11 repelling beads joined by 13 springs into two beads bridged by strands of 1, 3, 4 and 5 springs

Classical beads a to k move in three dimensions. Each of the springs ab, ad, bc, bg, bk, cd, ce, ch, ef, fg, hi, ij, jk has the energy r²/2, and each of the 55 pairs of beads adds 1/r, r being their distance. Springs can cross. Enclose the lowest energy E₀.

Bounds are rounded outwards (lower ones down, upper ones up), the best c down, and energies in other dimensions up. Gaps come from the printed bounds.

For any w > 0, 1/r ≥ m(w) − wr²/2 with m = (3/2)w^(1/3), and equality at w = 1/r³. Giving each pair a weight w leaves Σ m(w) plus a quadratic form in the positions, with the matrix Ω = L − L(w), where L is the springs' graph Laplacian and L(w) that of the weights. So Ω ⪰ 0 proves E₀ ≥ Σ m(w).

Equal weights. The degrees are 2, 4, 4, 2, 2, 2, 2, 2, 2, 2, 2, and det(λ − L) = λ(λ⁵ − 11λ⁴ + 43λ³ − 72λ² + 49λ − 11)(λ⁵ − 15λ⁴ + 83λ³ − 212λ² + 249λ − 107). Its lowest nonzero root, 0.457, must cover the eigenvalue 11w of L(w), so w = 0.04154 (rounded down) and E₀ ≥ 28.57.

Paths. There are 13, 19, 17, 6 pairs at graph distances D = 1, 2, 3, 4. Try w = c/D³. By Cauchy–Schwarz a pair's r² is at most D times the sum of r² along a shortest path, so it loads each spring there by c/D², shared equally among such paths. The loads, divided by c, are
bc: 1 + 5/4 + (11/2)/9 + (5/3)/16 = 2.9653
bk ch: 1 + 4/4 + (13/2)/9 + 3/16 = 2.9097
bg ce: 1 + 4/4 + 5/9 + 2/16 = 2.6806
ab cd: 1 + 3/4 + 4/9 + 1/16 = 2.2569
hi jk: 1 + 2/4 + (7/2)/9 + 3/16 = 2.0764
ef fg: 1 + 2/4 + 2/9 + 1/16 = 1.7847
ij: 1 + 2/4 + (3/2)/9 + (5/3)/16 = 1.7708
ad: 1 + 1/4 + 2/9 + (2/3)/16 = 1.5139
Loads up to 1 keep Ω ⪰ 0, so c ≈ 0.3372. The unrounded c gives m ≈ 1.0441, 0.5220, 0.3480, 0.2610 and E₀ ≥ 30.97. Testing Ω directly allows c = 0.4663, for 34.50.

Free weights. E is convex in the Gram matrix of the beads, so its minimum in 10 dimensions is easy to find, and its unrounded distances give the best w, here rounded down.
pairs | D | r | w | m
ab cd | 1 | 1.364 | 0.394 | 1.09966
ad | 1 | 1.152 | 0.653 | 1.30135
bc | 1 | 1.463 | 0.319 | 1.02492
bg ce | 1 | 1.490 | 0.302 | 1.00638
bk ch | 1 | 1.564 | 0.261 | 0.95860
ef fg | 1 | 1.235 | 0.531 | 1.21466
hi jk | 1 | 1.314 | 0.44 | 1.14089
ij | 1 | 1.244 | 0.519 | 1.20544
ac bd | 2 | 1.883 | 0.149 | 0.79522
ag de | 2 | 2.374 | 0.0747 | 0.63173
ak dh | 2 | 2.507 | 0.0634 | 0.59812
be cg | 2 | 2.234 | 0.0896 | 0.67121
bf cf | 2 | 2.382 | 0.0739 | 0.62947
bh ck | 2 | 2.445 | 0.0684 | 0.61345
bj ci | 2 | 2.670 | 0.0525 | 0.56167
eg | 2 | 1.894 | 0.147 | 0.79164
eh gk | 2 | 2.712 | 0.0501 | 0.55297
hj ik | 2 | 2.174 | 0.0972 | 0.68968
ae dg | 3 | 2.796 | 0.0457 | 0.53629
af df | 3 | 3.095 | 0.0337 | 0.48451
ah dk | 3 | 3.011 | 0.0366 | 0.49803
aj di | 3 | 3.495 | 0.0234 | 0.42904
bi cj | 3 | 2.991 | 0.0373 | 0.50118
ei gj | 3 | 3.819 | 0.0179 | 0.39238
ek gh | 3 | 3.453 | 0.0242 | 0.43387
fh fk | 3 | 3.644 | 0.0206 | 0.41119
hk | 3 | 2.413 | 0.0711 | 0.62141
ai dj | 4 | 3.694 | 0.0198 | 0.40580
ej gi | 4 | 4.116 | 0.0143 | 0.36409
fi fj | 4 | 4.543 | 0.0106 | 0.32950
Ω has the diagonal 0.507, 2.253, 2.253, 0.507, 0.704, 0.66, 0.704, 0.867, 0.768, 0.768, 0.867, and exact elimination finds only the positive pivots 0.507, 1.53, 2.04, 0.05, 0.398, 0.162, 0.006, 0.170, 0.008, 0.008. So E₀ ≥ 36.843. Weights of 14 digits (<0.01 s) give 36.860545, and with the best of 150 descents in 3D,
36.860545 ≤ E₀ ≤ 36.860546.

Relative to the upper bound, the gap is 22% with equal weights, 16% with paths, 6.4% with the best c and under 0.0001% with free weights. The relaxed optimum spans 3 dimensions (numerically), with Σx² = 23.3, 7.21, 7.15 along its principal axes. The best energies found in 1D (53.2543) and in 2D (38.1440) obey the same bound.